The spin of six strongly repelling electrons on a seven-site cluster with 13 bonds

The seven sites have one orbital each, and the 13 bonds are 1–2–…–7, 1–6, 1–7, 2–5, 3–5, 3–7, 4–6 and 4–7. The Hamiltonian is H = −t Σ hᵢⱼ + U Σ nᵢ↑nᵢ↓, where hᵢⱼ = Σσ (c†ᵢσ cⱼσ + h.c.) hops along a bond. Here t = 1, so energies are in units of t.

This finite Hubbard model holds six electrons, and E(S) is its lowest energy with total spin S. Which spin does the ground state have at large U, and from which U on can that be proved?

Each U that suffices for the proof is rounded up, as are bounds marked ≤. Ratios come from the printed numbers.

The one-electron levels are −3.778457, −1, −0.710831, 0, 1.489289 and 2 (twice). The fully polarized state fills the lowest six, for an energy of −2.0000 at any U. There is one hole, and the product of the matrix elements −t is negative around the loop through sites 1, 6 and 7, so Nagaoka's sign condition fails. Let T be the hopping, P project on states with no doubly occupied site, and Q = 1 − P. At U = ∞ only PTP is left.

S | multiplets in P | in Q | lowest of T | lowest of PTP
0 | 35 | 455 | −10.9786 | −3.1107
1 | 63 | 525 | −10.2677 | −3.0326
2 | 35 | 105 | −7.7785 | −2.7676
3 | 7 | 0 | −2.0000 | −2.0000

The singlet wins at U = ∞, and since that state feels no repulsion, its energy E* ≈ −3.1107 is an upper bound at every U. For another spin, let γ be the height of PTP above E*, and κ the depth of T below E*, so that Q(H − E*)Q ≥ U − κ. With B = QTP, the Schur complement shows that this spin lies above E* once U > κ + ‖B(PTP − E*)⁻¹B†‖, and more crudely once U > κ + ‖B‖²/γ. For S = 1 the crude value is about 7.1570 + 22.91/0.0781. Keeping all of QHQ gives the exact U at which the spin passes E*. Each value is rounded up and verified (0.1 s in all), and covers every larger U. S = 3 has no states in Q, and stays above E*.

S | κ | γ | ‖B‖² | U that suffices: crude | with the resolvent | with all of QHQ
1 | 7.1570 | 0.0781 | 22.91 | 301 | 273 | 265
2 | 4.6678 | 0.3431 | 15.68 | 50.4 | 48.7 | 42.7

So the ground state is a singlet for every U ≥ 265. The crude test asks for 1.14 times that, and the resolvent for 1.03 times. The singlet's own energy is lower at finite U, and an upper bound found at one U holds for all smaller U. Using it in place of E* extends the proof a step at a time.

from U | E(0) ≤ | first other spin to reach it | proved down to U
265 | −3.2023 | 1 | 122
122 | −3.3090 | 1 | 74.5
74.5 | −3.4342 | 1 | 51.1
51.1 | −3.5798 | 1 | 37.4
37.4 | −3.7470 | 1 | 28.5
28.5 | −3.9378 | 1 | 22.3
22.3 | −4.1547 | 1 | 17.8
17.8 | −4.3975 | 1 | 14.5

Together these prove S = 0 for all U ≥ 14.5, where we stop. Uncertified values of E(S) − E*, for the spins that depend on U, are:

U | S = 0 | S = 1 | S = 2
10 | −2.125 | −1.820 | −0.972
20 | −1.156 | −0.924 | −0.366
50 | −0.479 | −0.332 | 0.049
100 | −0.242 | −0.128 | 0.195
200 | −0.121 | −0.025 | 0.269
500 | −0.049 | 0.037 | 0.313
1000 | −0.024 | 0.057 | 0.328

Other electron numbers N < 7 go the same way. Near ties at U = ∞ are left undecided.

N | E* | other S | κ | γ | ‖B‖² | U with the resolvent | with all of QHQ
2 | −6.3403 (S = 0) | 1 | −1.5618 | 1.5618 | 0.00 | 0 | 0
3 | −6.3335 (S = 1/2) | 3/2 | −0.8442 | 0.8442 | 0.00 | 0 | 0
4 | −6.2526 (S = 1) | 0 | 3.3043 | 0.2982 | 23.55 | 66.2 | 59.1
4 | the same | 2 | −0.7633 | 0.7633 | 0.00 | 0 | 0
5 | −5.066 (S = 1/2 or 3/2, within 0.01) | – | – | – | – | – | –